How small can Sn²⁷⁺ be?

Sn²⁷⁺ (vanadium-like tin) has 23 electrons and a fixed nucleus, with H = Σᵢ(−½∇ᵢ² − 50/rᵢ) + W (continuum, nonrelativistic, atomic units), where W sums 1/rᵢⱼ over 253 pairs. What do bounds on energies prove about ⟨Σrᵢ⟩, ⟨Σrᵢ²⟩ and ⟨Σ1/rᵢ²⟩ in an exact ground state, of energy E?

Bounds are rounded outwards (lower ones down, upper ones up), as are the two percentages that pin ⟨Σ1/rᵢ²⟩. The gap and percentages come from the printed numbers.

The Hartree–Fock determinant [Ar] 3d⁵ ⁶S gives E ≤ −5576. So for an observable A and any number t, a lower bound L on H + tA gives, in the ground state, t⟨A⟩ ≥ L − E ≥ L + 5576. Smearing the 23 electrons to Gaussians of width s lowers their repulsion, and their difference from a screening charge (charges q shaped like exp(−r²/a²)) has a positive Coulomb energy. Dropping that square gives Onsager's inequality W ≥ Σᵢu(rᵢ) − D, with u(r) = maxₛ[Σq erf(r/√(a² + s²))/r − 1/(√(2π)s)] and D = ΣΣqq′/√(π(a² + a′²)). That leaves independent electrons, whose lowest levels we add up. At t = 0, (q, a) = (1.9, 0.031), (6.7, 0.094), (14.1, 0.27) gives D ≤ 1159.94 (the unrounded sum of self-energies near 46.5, 191, 294 and cross terms near 145, 111, 373). At a few radii, with one term for each Gaussian and the smeared electron's self-energy last, adding the terms as rounded:

r | best s | u(r) | screened charge 50 − ru
0.02 | 0.022 | 52 + 77 + 59 − 18 = 170 | 46.6
0.05 | 0.031 | 33.9 + 70.4 + 57.9 − 12.9 = 149.3 | 42.5
0.1 | 0.047 | 18.8 + 55.0 + 55.6 − 8.5 = 120.9 | 37.9
0.2 | 0.081 | 9.5 + 32.7 + 48.2 − 4.9 = 85.5 | 32.9
0.5 | 0.20 | 3.80 + 13.38 + 27.20 − 1.99 = 42.39 | 28.8

Lower bounds on the filled levels of −½∇² − 50/r + u are 1s² −1087.70, 2s² −199.20, 2p⁶ −190.60, 3s² −67.72, 3p⁶ −64.16, 3d⁵ −57.75, so E ≥ −4526.55 − 1159.94 ≥ −5687. That gap, 111 or 2.0% of the upper bound's size, gets divided by t, so t can't be small, while a large t distorts the atom.

The virial theorem puts the kinetic energy at T ≤ 5687. Hardy's inequality gives ⟨Σ1/rᵢ²⟩ ≤ 8T ≤ 45496. Filling oscillator shells, 2 × 1.5 + 6 × 2.5 + 12 × 3.5 + 3 × 4.5 = 73.5, gives ⟨Σrᵢ²⟩ ≥ 73.5²/2T ≥ 0.47. Filling hydrogenic ones gives ⟨Σ1/rᵢ⟩ ≤ 2√((2/2 + 8/8 + 13/18)T) ≤ 249, so ⟨Σrᵢ⟩ ≥ 23²/249 ≥ 2.12. Adding tA to the one-electron potential, and refitting the screening, gives, around the best t:

A | t | L | ⟨A⟩
Σ1/rᵢ² | −0.015 | −5890 | ≤ 20934
Σ1/rᵢ² | −0.03 | −6125 | ≤ 18300
Σ1/rᵢ² | −0.07 | −7020 | ≤ 20629
Σ1/rᵢ² | 0.02 | −5455 | ≥ 6050
Σ1/rᵢ² | 0.05 | −5165 | ≥ 8220
Σ1/rᵢ² | 0.1 | −4788 | ≥ 7880
Σrᵢ | 100 | −5225 | ≥ 3.51
Σrᵢ | 200 | −4800 | ≥ 3.88
Σrᵢ | 500 | −3698 | ≥ 3.75
Σrᵢ² | 200 | −5433 | ≥ 0.71
Σrᵢ² | 500 | −5138 | ≥ 0.87
Σrᵢ² | 1000 | −4756 | ≥ 0.82

With the term 500r², (q, a) = (1.9, 0.031), (7.4, 0.1), (13.7, 0.21) gives D ≤ 1403.21 and, per electron, the lower bounds 1s² −1069.54, 2s² −175.99, 2p⁶ −168.78, 3d¹⁰ −18.20, 3s² −16.26, 3p −16.22, so H + tA ≥ −3734.48 − 1403.21 ≥ −5138. Hence ⟨Σrᵢ²⟩ ≥ (−5138 + 5576)/500 ≥ 0.87. Compared with t = 0, this filling has 5 more in 3d, with 5 fewer in 3p.

With the term 200r, (q, a) = (1.9, 0.03), (6.3, 0.087), (14.6, 0.22) gives D ≤ 1343.00 and, per electron, the lower bounds 1s² −1065.11, 2s² −163.57, 2p⁶ −157.75, 3s² −4.82, 3p⁶ −3.97, 3d⁵ −3.93, so H + tA ≥ −3456.97 − 1343.00 ≥ −4800. Hence ⟨Σrᵢ⟩ ≥ (−4800 + 5576)/200 ≥ 3.88.

The term −0.03/r² lowers the effective l of s states to √(¼ − 0.06) − ½ = −0.064. Then (q, a) = (1.9, 0.028), (6.9, 0.09), (14.1, 0.27) gives D ≤ 1210.27 and, per electron, the lower bounds 1s² −1255.19, 2s² −214.66, 2p⁶ −193.13, 3s² −70.80, 3p⁶ −64.41, 3d⁵ −57.48, so H + tA ≥ −4913.94 − 1210.27 ≥ −6125. Hence ⟨Σ1/rᵢ²⟩ ≤ (−6125 + 5576)/(−0.03) ≤ 18300.

For comparison, per electron in the determinant's (not canonical) orbitals:

subshell | ⟨1/r²⟩ | ⟨r⟩ | ⟨r²⟩
1s | 4913 | 0.0304 | 0.00124
2s | 526 | 0.130 | 0.0200
2p | 175 | 0.111 | 0.0150
3s | 116 | 0.332 | 0.125
3p | 38.2 | 0.321 | 0.119
3d | 21.5 | 0.285 | 0.0943
sum over all 23 | 12497 | 5.00 | 1.57

So ⟨Σ1/rᵢ²⟩, of which 1s supplies 79%, is pinned between 65% and 147% of the determinant's value. The bound on ⟨Σrᵢ⟩ reaches 78% (from T alone, 42%), and that on ⟨Σrᵢ²⟩, of which 3p supplies 45%, reaches 55% (from T alone, 30%). Neither gets an upper bound, since for t < 0 the energy is unbounded below.